Electron capture from hydrogen (n = 3) into Ne⁹⁺ (n = 19)

An electron in ℝ³ has H = −½Δ − 10/r_A − 1/r_B in atomic units, with A and B fixed R apart. In ξ = (r_A+r_B)/R and η = (r_B−r_A)/R, the level 19wπ of NeH¹⁰⁺ has axial angular momentum m = 1, one node in ξ and 16 nodes in η, and 20xπ has one more in η (the names are those of the united atom). How close do their energies E come for 80 ≤ R ≤ 110?

Bounds are rounded outwards (lower ones down, upper ones up). Percentages and the tables' bounds on the gap come from the printed numbers.

A's n = 19 parabolic state with n₁ = 1, n₂ = 16 has E ≈ −0.1385 − 1/R − 171/(4R²) − 1787/R³, and B's n = 3 state with n₂ = 0 has E ≈ −1/18 − 10/R + 45/R² + 90/R³. To order 1/R these uncertified curves meet at 9/(539/6498) = 109, and with all their terms at 94.8. Their combinations have 16 + 0 = 16 or 17 nodes in η.

With E = −2p²/R², 2r_Ar_B(H−E) is the sum of X = −∂(ξ²−1)∂ + 1/(ξ²−1) + p²(ξ²−1) − 11Rξ on ξ > 1 and Y = −∂(1−η²)∂ + 1/(1−η²) + p²(1−η²) − 9Rη on |η| < 1. Both levels use X's second eigenvalue α, with Y's 17th or 18th β. Those never coincide, so 19wπ and 20xπ can't cross. As α + β grows with p and vanishes at a level, the level is above a trial energy exactly when α + β > 0 there. On Laguerre and Legendre series, X and Y are diagonal plus a sum of squares. Dropping the squares beyond a cut gives exact floors under α and β, and zeroing the coefficients beyond it gives ceilings.
At R = 93.45 and p = 26.28, 19wπ has α ≤ −901.8 and β ≤ 901.6, so α + β ≤ −0.2, and 20xπ has α ≥ −901.86 and β ≥ 901.99, so α + β ≥ 0.13. In Y, 690.6(1−η²) − 841.1η crests at η = −0.61 with the value 946.7, 45.2 above 19wπ's β ≈ 901.5, so the electron has to tunnel from B to A.

At 93.45, cuts at N Laguerre and L Legendre terms give:
N | L | 19wπ | 20xπ | apart by at least | time
3 | 33 | [−0.311, −0.152] | [−0.294, −0.142] | overlap | 20 ms
4 | 36 | [−0.234, −0.157] | [−0.208, −0.149] | overlap | 20 ms
5 | 39 | [−0.179, −0.158] | [−0.175, −0.154] | overlap | 30 ms
5 | 42 | [−0.1606, −0.1581] | [−0.1597, −0.1575] | overlap | 30 ms
6 | 46 | [−0.158320, −0.158279] | [−0.158151, −0.158109] | 0.000128 | 40 ms
7 | 50 | [−0.158286, −0.158284] | [−0.158116, −0.158115] | 0.000168 | 40 ms

From 80 to 110 the two trade places. The last column has each one's probability (uncertified) of being on B's side of the crest in Y's potential.
R | 19wπ | 20xπ | gap ≤ | on B
80 | [−0.1750, −0.1749] | [−0.1660, −0.1659] | 0.0091 | 0.97, 0.09
93 | [−0.15872, −0.15871] | [−0.15836, −0.15835] | 0.00037 | 0.92, 0.08
93.3 | [−0.15842, −0.15841] | [−0.15822, −0.15821] | 0.00021 | 0.74, 0.26
93.45 | [−0.1582850, −0.1582849] | [−0.1581153, −0.1581152] | 0.000170 | 0.50, 0.50
93.6 | [−0.15819, −0.15818] | [−0.15800, −0.15799] | 0.00020 | 0.24, 0.76
94 | [−0.15800, −0.15799] | [−0.15761, −0.15760] | 0.00040 | 0.04, 0.96
110 | [−0.154, −0.153] | [−0.144, −0.143] | 0.011 | <0.01, >0.99

A table says nothing between its rows, but the product RE falls as R grows, by the virial theorem. So on a stretch [x, y] the gap is at least (y × 20xπ's floor at y − x × 19wπ's ceiling at x)/y. For instance,
on [103.2, 110], (103.2×0.154 − 110×0.144)/110 ≥ 0.000480;
on [99.3, 103.2], (99.3×0.1561 − 103.2×0.1488)/103.2 ≥ 0.00140;
on [97, 99.3], (97×0.1568 − 99.3×0.1524)/99.3 ≥ 0.000768;
on [93.485, 93.543], (93.485×0.158259 − 93.543×0.158043)/93.543 ≥ 0.000117;
on [93.429, 93.485], (93.429×0.158301 − 93.485×0.15809)/93.485 ≥ 0.000116;
on [93.367, 93.429], (93.367×0.158351 − 93.429×0.158131)/93.429 ≥ 0.000114;
on [81.4, 86.7], (81.4×0.173 − 86.7×0.1615)/86.7 ≥ 0.000924;
on [80, 81.4], (80×0.1749 − 81.4×0.1649)/81.4 ≥ 0.00699.
24 stretches prove a gap of at least 0.000100, 40 stretches (2.0 s) prove 0.000155, and 80 stretches (4.1 s) prove 0.000167. So the least gap is in [0.000167, 0.000170], which fixes it to 1.8%; its top end is 0.31% of hydrogen's n = 3 binding energy.

The slopes of the two series differ by 9/R² − 176/R³ − 5631/R⁴ = 0.000740 at R = 93.5. With that, Landau–Zener theory (no bound) gives even odds of capture in one passage at the radial speed π(0.000170)²/(2 ln 2 × 0.000740) = 8.9×10⁻⁵.